Weighted cluster bounds for the Hubbard model on a chain with triangles, four-rings and four sites per cell at n = 3/4

Spin-½ electrons move on an infinite one-dimensional lattice with sites A, B, C and D in each cell. Each cell's bonds, with the far end's cell offset in brackets, are of four types:
  α: A–B
  β: A–D, A–D(1)
  γ: C–D, D–C(1)
  δ: C–C(1)
Coordination numbers are 3 for A, 1 for B, and 4 for C and D.

  H = −Σ_bonds t T_ij + Σ_sites U d_i,

with T_ij = Σ_σ (c†_iσ c_jσ + h.c.), n_i = n_i↑ + n_i↓ and d_i = n_i↑ n_i↓. Here t = 1 and U = 16. There are n = 3/4 electrons per site, or 3 per cell, and e is the ground-state energy per site. How well do clusters of 2 to 7 sites, and stars, bound e from below?

Bounds are rounded outwards (lower ones down, upper ones up), and levels are rounded down unless marked “about”. Unless stated otherwise, gaps and percentages come from the printed numbers.

Single bonds. Sharing each site's terms equally among its bonds writes H − μ Σ n_i, with μ = 0.8, as a sum of two-site operators h.
  α, 1 per cell (1 = A, 2 = B): h = −T_12 + (16/3) d_1 + 16 d_2 − (4/15) n_1 − 0.8 n_2. With N = 0 to 4 electrons the lowest levels are 0, −8/15 − (1/15)√241 ≥ −1.5683, −1.5094, 3.9022 and 19.2.
  β, 2 per cell (1 = A, 2 = D): h = −T_12 + (16/3) d_1 + 4 d_2 − (4/15) n_1 − 0.2 n_2. The levels are 0, −7/30 − (1/30)√901 ≥ −1.2339, −1.2146, 119/30 − (1/30)√1261 ≥ 2.7829 and 8.4.
  γ, 2 per cell (1 = C, 2 = D): h = −T_12 + 4(d_1 + d_2) − 0.2(n_1 + n_2). The levels are 0, −1.2, 1.6 − 2√2 ≥ −1.2285, 2.4 and 7.2.
  δ, 1 per cell (1 = C, 2 = C): the same h as γ.
A cell has ⟨Σ n_i⟩ = 3, so e ≥ [−1.5683 + 2 × (−1.2339) + 2 × (−1.2285) − 1.2285 + 0.8 × 3]/4 = −1.3304.

Stars. Give each site its own terms, with μ = 1, and half of each of its bonds. Its neighbours then enter through a single orbital 2, with hopping ½√(Σt²).
  A: Σt² = 3 × 1², so h = −√0.75 T_12 + 16 d_1 − n_1, with lowest level −1.8887 at N = 2.
  B: Σt² = 1², so h = −0.5 T_12 + 16 d_1 − n_1, with lowest level −1.3918 at N = 2.
  C: Σt² = 4 × 1², so h = −T_12 + 16 d_1 − n_1, with lowest level −2.0841 at N = 2.
  D: Σt² = 4 × 1², so h = −T_12 + 16 d_1 − n_1, with lowest level −2.0841 at N = 2.
So e ≥ [−1.8887 − 1.3918 − 2.0841 − 2.0841 + 1 × 3]/4 ≥ −1.1122.

Upper bounds come from trial states. Uncorrelated sites, filled at random so as to minimize just the on-site terms, have energy 0. A Hartree–Fock state (local spins up to 0.50, a net spin of 0.12 per site) gives e ≤ −0.5577. Matrix-product states of bond dimension 16, 40 and 100 give e ≤ −0.6977, −0.7144 and −0.7206. A gap is the distance from a lower bound to −0.7206, relative to the energy 0.7206 gained over the uncorrelated sites.

Anderson's clusters. Averaging a ground state over the lattice's symmetries keeps its energy and gives equivalent terms equal means. So if a cluster operator h has the same total coefficient, for each type of term, as one cell of H − μ Σ n_i, then 4e − 3μ = ⟨h⟩, which is at least the lowest level λ of h over all sectors of particle number and Sᶻ. Each bound has its own best μ, and a cluster's means refer to a mixture of the lowest states of h with the right density. Several clusters (I, II, …) may share h, and then their λ add. In equal sharing, each of them counts once for every symmetric copy that it has per cell. The table gives the lower bound on e when each total is shared equally, and when the shares are optimized. Sites are named by position, so B1 is site B of cell 1.
row | sites | shape | bonds | largest sector | equal weights | optimized | gap | seconds
(a) | C0 D0 C1; A0 B0 D0 | triangle; path | 2γ 1δ; 1α 1β | 9 | −1.2262 | −1.2200 | 69% | 0.1
(b) | A0 C0 D0 C1; A0 B0 D0 C1 | triangle, one dangling site; path | 1β 2γ 1δ; 1α 1β 1γ | 36 | −1.1143 | −1.0529 | 46% | 0.3
(c) | A0 B0 C0 D0 C1 | triangle, two dangling sites | 1α 1β 2γ 1δ | 100 | −1.0068 | −1.0068 | 40% | <0.1
(d) | A0 B0 C0 D0 C1 D1 | triangle, 4-ring, one dangling site | 1α 2β 3γ 1δ | 400 | −0.8878 | −0.8604 | 19% | 0.6
(e) | A0 B0 C0 D0 C1 D1 C2 | two triangles, 4-ring, one dangling site | 1α 2β 4γ 2δ | 1225 | −0.8454 | −0.8186 | 14% | 1

Number the sites as listed, from 1. Row (a) has bonds γ 12 23, δ 13 in I and α 12, β 13 in II. Its optimized weights, at μ = 1.71, round to
  h on I = −2(T_12 + T_23)/2 − T_13 + 16(d_1 + d_3)/2 + 7.27 d_2 − 1.71(n_1 + n_3)/2 − 0.97 n_2.
  h on II = −T_12 − 2 T_13 + 16 d_1 + 16 d_2 + 8.73 d_3 − 1.71 n_1 − 1.71 n_2 − 0.74 n_3.
With 0, 1, 2, … electrons the lowest levels are about 0.00, −2.89, −4.550, −3.42, 2.13, 9.76, 17.91 on I; 0.00, −3.62, −5.460, −5.460, 2.99, 16.82, 32.41 on II. The proved minima give e ≥ [−4.5500 − 5.4600 + 1.71 × 3]/4 = −1.2200.

Row (b) has bonds β 13, γ 23 34, δ 24 in I and α 12, β 13, γ 34 in II. Its optimized weights, at μ = 0.95, round to
  h on I = −1.63 T_13 − 1.9(T_23 + T_34)/2 − T_24 + 6.61 d_1 + 16.02(d_2 + d_4)/2 + 14.27 d_3 − 0.22 n_1 − 0.99(n_2 + n_4)/2 − 0.75 n_3.
  h on II = −T_12 − 0.37 T_13 − 0.1 T_34 + 9.39 d_1 + 16 d_2 − 0.02 d_4 + 1.73 d_3 − 0.73 n_1 − 0.95 n_2 + 0.04 n_4 − 0.2 n_3.
The levels are about 0.00, −2.96, −4.673, −4.674, −3.62, 2.86, 10.36, 18.88, 32.98 on I; 0.00, −1.88, −2.384, −2.388, −2.389, −2.21, −0.63, 8.22, 23.42 on II. The proved minima give e ≥ [−4.6738 − 2.3894 + 0.95 × 3]/4 = −1.0533. A separate certificate, not shown, has less rounded coefficients, and its own minima over all particle numbers give −1.0529.

Row (d) has bonds α 12, β 14 16, γ 34 45 56, δ 35. Its optimized weights, at μ = 1.25, round to
  h = −T_12 − 1.11 T_14 − 0.89 T_16 − 0.56 T_34 − 0.49 T_45 − 0.95 T_56 − T_35 + 16 d_1 + 16 d_2 + 6.45 d_3 + 9.55 d_5 + 8.82 d_4 + 7.18 d_6 − 1.25 n_1 − 1.25 n_2 − 0.4 n_3 − 0.85 n_5 − 0.69 n_4 − 0.56 n_6.
The levels are about 0.00, −3.05, −5.40, −6.70, −7.191, −7.192, −6.35, −0.65, 6.24, 14.55, 23.97, 38.12, 54.00. The proved minimum gives e ≥ [−7.1916 + 1.25 × 3]/4 = −0.8604.

Row (e) has bonds α 12, β 14 16, γ 34 45 56 67, δ 35 57. In its certificate, at μ = 1.52, h is the sum over rows of the coefficient times the average of the operators.
operators | equal share | mean at equal shares (uncertified) | optimized coefficient, rounded
T_ij on γ bonds, total −2:
  T_34, T_67 | 1/2 | 0.74 | −0.3
  T_45, T_56 | 1/2 | 0.57 | −1.7
d_i on C, total 16:
  d_3, d_7 | 2/3 | 0.01 | 4.2
  d_5 | 1/3 | 0.02 | 11.8
n_i on C, total −1.52:
  n_3, n_7 | 2/3 | 0.69 | −0.43
  n_5 | 1/3 | 0.65 | −1.09
The terms that leave no choice add −T_12 − 2(T_14 + T_16)/2 − (T_35 + T_57)/2 + 16 d_1 + 16 d_2 + 16(d_4 + d_6)/2 − 1.52 n_1 − 1.52 n_2 − 1.52(n_4 + n_6)/2.
The levels are about 0.00, −3.26, −5.68, −7.06, −7.61, −7.834, −7.835, −7.32, −5.49, −3.39, 3.53, 11.24, 22.35, 36.23, 51.84. The proved minimum gives e ≥ [−7.8348 + 1.52 × 3]/4 = −0.8187. A separate certificate with less rounded coefficients gives −0.8186. Equal weights let ⟨T_34⟩ exceed ⟨T_45⟩ by 0.17, and the optimum brings both to about 0.63.

Reweighting (e) gains 0.0268, or 21% of its gap at equal weights. By the unrounded bounds of separate runs, reweighting only T_ij gives 24% of that gain, only d_i gives 10% and only n_i gives 2%. Reweighting all but T_ij gives 17%, all but d_i gives 35% and all but n_i gives 46%.

The gap 0.0980 of (e) splits among the terms of H by the difference of their uncertified means:
term | coefficient per site | mean in the bound | in the best trial state | part of the gap
T_ij on α bonds | −0.25 | 0.5619 | 0.5944 | −0.0081
T_ij on β bonds | −0.5 | 0.6553 | 0.5273 | 0.0640
T_ij on γ bonds | −0.5 | 0.6252 | 0.5846 | 0.0203
T_ij on δ bonds | −0.25 | 0.7037 | 0.5755 | 0.0321
d_i on A | 4 | 0.0101 | 0.0093 | −0.0032
d_i on B | 4 | 0.0036 | 0.0041 | 0.0020
d_i on C | 4 | 0.0112 | 0.0103 | −0.0036
d_i on D | 4 | 0.0097 | 0.0083 | −0.0056
These approximate parts add up to 0.0979.

Result: −0.8186 ≤ e ≤ −0.7206, a gap of 14%. The lower bound comes from the separate certificate for row (e). The best mean-field energy found, −0.5577, is too high by 0.1629 to 0.2609.